Heat-bath dynamics of the ferromagnetic Ising chain in a field

Each site of an infinite chain has a spin + or −. A configuration's weight has a factor 3 for each pair of equal neighbours and 4 for each + spin. At rate 1 each site is redrawn given all the others. Bound the generator's gap Δ in equilibrium.

All bounds are rounded outwards (lower ones down, upper ones up). The percentage width comes from the printed bounds, as does the percentage after “at least”, which is rounded down.

Minus the generator is H = Σhᵢ, with projectors hᵢ = 1 − (conditional average over site i). In each context, with a dot for that site, the odds of +:− are
36:1 in +·+
4:1 in +·− −·+
4:9 in −·−

Path coupling gives Δ ≥ κ if a one-site difference between two copies always heals faster, by κ, than it spreads. It spreads to a neighbour at the difference of that neighbour's two flip rates. The worst contexts, one for each net rate:
context | healing rate | spreading rates at offsets −1,1 | net
++·++ | 1 | 32/185, 32/185 | 121/185
++·+− | 1 | 32/185, 32/65 | 161/481
−+·+− | 1 | 32/65, 32/65 | 1/65
So Δ ≥ 1/65.

On 2 free sites (in parentheses) between fixed ones, the nonzero blocks of H are
+(++,+−,−+,−−)+: [[10,−5,−5,0], [−180,217,0,−37], [−180,0,217,−37], [0,−148,−148,296]]/185, eigenvalues 0, 153/185, 217/185, 2
+(++,+−,−+,−−)− (and 1 more with this spectrum): [[546,−481,−65,0], [−1924,2405,0,−481], [−2340,0,4005,−1665], [0,−1924,−740,2664]]/2405, characteristic polynomial x(x − 2)(12025x² − 24050x + 11001), eigenvalues 0, 0.708, 1.29, 2
−(++,+−,−+,−−)−: [[26,−13,−13,0], [−52,97,0,−45], [−52,0,97,−45], [0,−20,−20,40]]/65, eigenvalues 0, 33/65, 97/65, 2

On 3 free sites, the slowest blocks of H are
+(+++,++−,+−+,+−−,−++,−+−,−−+,−−−)− (and 1 more with this spectrum): [[611,−481,−65,0,−65,0,0,0], [−1924,2470,0,−481,0,−65,0,0], [−2340,0,4486,−1665,0,0,−481,0], [0,−1924,−740,3145,0,0,0,−481], [−2340,0,0,0,3302,−481,−481,0], [0,−2340,0,0,−1924,5929,0,−1665], [0,0,−1924,0,−1924,0,5513,−1665], [0,0,0,−1924,0,−740,−740,3404]]/2405, eigenvalues 0, 0.610, 1, 1.32, 1.54, …
−(+++,++−,+−+,+−−,−++,−+−,−−+,−−−)−: [[1027,−481,−65,0,−481,0,0,0], [−1924,2886,0,−481,0,−481,0,0], [−2340,0,5670,−1665,0,0,−1665,0], [0,−1924,−740,4329,0,0,0,−1665], [−1924,0,0,0,2886,−481,−481,0], [0,−1924,0,0,−1924,5513,0,−1665], [0,0,−740,0,−1924,0,4329,−1665], [0,0,0,−740,0,−740,−740,2220]]/2405, eigenvalues 0, 0.452, 1, 1.33, 1.64, …

A short certificate, checked exactly, is M = {h₁,h₂} + ΣᵢΣ_P aᵢ(P) Pᵢ ≥ 0, where h = ΣP, with one projector P for each context:
context | a₁, a₂ | 1 − Σa
+·+ | 0.35, 0.35 | 0.3
+·− | 0.05, 0.65 | 0.3
−·+ | 0.65, 0.05 | 0.3
−·− | 0.4, 0.3 | 0.3
The anticommutators have total weight 1 at distance 1, as in H², and farther terms commute and have products ≥ 0. So the translates of M add up to at most H² − 0.3H, and Δ ≥ 0.3.

The transfer matrix on +, − is [[12,1], [4,3]]. From x² − 15x + 32 = 0 its top eigenvalue is (15 + √97)/2, with left vector (1, 0.1061) and right (1, 0.4244). Unrounded, these give P(++) = 0.924, P(+−) = 0.033, P(−+) = 0.033, P(−−) = 0.010.

Upper bounds. A test function Σₓe^(ikx)uₓ gives Δ ≤ f/S, its Dirichlet form over its variance, per site. Below, [w] is 1 where the string w occurs and 0 elsewhere. For u = spin at k = 0, f sums probability × rate × |change|² over one direction of each move that contributes: +(−→+)+ 0.0248 × 36/37 × 4; +(−→+)− 0.00789 × 4/5 × 4; −(−→+)+ 0.00789 × 4/5 × 4; −(−→+)− 0.00251 × 4/13 × 4. S is the Fourier sum of the covariances at all distances, and both come from unrounded values. The best few distinct bounds from each length of string, with k the best multiple of π/2 or π/3 for each u:
u | mean | covariance at distance 0, 1, … | k | S | f | Δ ≤
spin | 0.914 | 0.165, 0.0342, 0.00709 | 0 | 0.251 | 0.150 | 0.598
[++] | 0.924 | 0.0700, 0.0385, 0.00797 | 0 | 0.16709 | 0.10913 | 0.654
[+−] | 0.0327 | 0.0316, −0.00107, −0.000222 | 0 | 0.02892 | 0.02490 | 0.861
[+++] | 0.893 | 0.0958, 0.0653, 0.0359 | 0 | 0.317 | 0.221 | 0.698
[++−] | 0.0316 | 0.0306, −0.000997, −0.000997 | 0 | 0.0261 | 0.0230 | 0.882
[++++] | 0.862 | 0.119, 0.0894, 0.0609, 0.0335 | 0 | 0.504 | 0.367 | 0.729
Optimizing u on 2, 3, 4, 7, 9 sites (2, 4, 8, 64, 256 parameters, 0.4 s) gives Δ ≤ 0.5959, 0.5897, 0.58863, 0.588434, 0.588434 at k = 0.

Lower bounds. Let εₘ be the least nonzero level of m consecutive terms with the worst fixed boundary. Terms more than 1 apart commute, so their products are ≥ 0, and ‖h‖ ≤ 1. Squaring the block and adding its translates, as Knabe did, then gives Δ ≥ (mεₘ − 1)/(m − 1). Gosset and Mozgunov's weights j(m + 1 − j) on the terms give (75/77)(ε₈ − 1/15) at m = 8. More flexibly, a semidefinite program makes Σᵢⱼhᵢhⱼ/(m − |i − j|) − γΣhᵢ/m + Y⊗1 − 1⊗Y ≥ 0 on the block, where Y acts on the excited states of m − 1 terms, within each class of strings that they connect. Over all translates Y cancels and only distant products are missing, so H² ≥ γH and Δ ≥ γ.
m | largest matrix | εₘ ≥ | that boundary | Knabe | Gosset–Mozgunov | unknowns in Y | γ | seconds
2 | 4 | 33/65 | −…− | 1/65 | 1/65 | 4 | 0.308 | 0.02
3 | 8 | 0.4524 | −…− | 0.1786 | 0.211 | 24 | 0.512 | 0.02
4 | 16 | 0.4697 | −…− | 0.292 | 0.321 | 112 | 0.5787 | 0.04
5 | 32 | 0.4967 | −…− | 0.370 | 0.387 | 480 | 0.5873 | 0.1
6 | 64 | 0.5175 | −…− | 0.421 | 0.425 | 1984 | 0.58826 | 2
7 | 128 | 0.5305 | −…− | 0.452 | 0.447 | 8064 | 0.588403 | 76
8 | 256 | 0.5381 | −…− | 0.472 | 0.459 | – | not run | 0.1

What mattered at m = 6. Each version of that inequality is limited by a worst block state (uncertified), whose products at distance 0, 1, … add up to about the best γ, in units of its energy. With Y = 0 it has 8, 20, 22, 22, 20, 8% of its energy on successive terms, whereas Y forces equal shares.
version | % of its energy in the leading contexts | products by distance | γ
Y = 0 | +·−: 31, −·+: 31, +·+: 27, −·−: 11 | 1.000, −0.596, 0.022, 0.003, 0.0003, ≈0 | 0.429
no products beyond distance 1 | −·−: 30, +·−: 29, −·+: 29, +·+: 12 | 1.000, −0.662 | 0.337
full | +·+: 55, +·−: 21, −·+: 21, −·−: 3 | 1.000, −0.429, 0.014, 0.002, 0.0003, 0.0001 | 0.58826

So 0.588403 ≤ Δ ≤ 0.588434, a width of 0.0053% of the upper bound. The level ε₈ ≤ 0.5382, with 7, 16, 15, 12, 12, 15, 16, 7% of its energy on successive terms, lies at least 8.5% below Δ: the ends put it inside the bulk gap.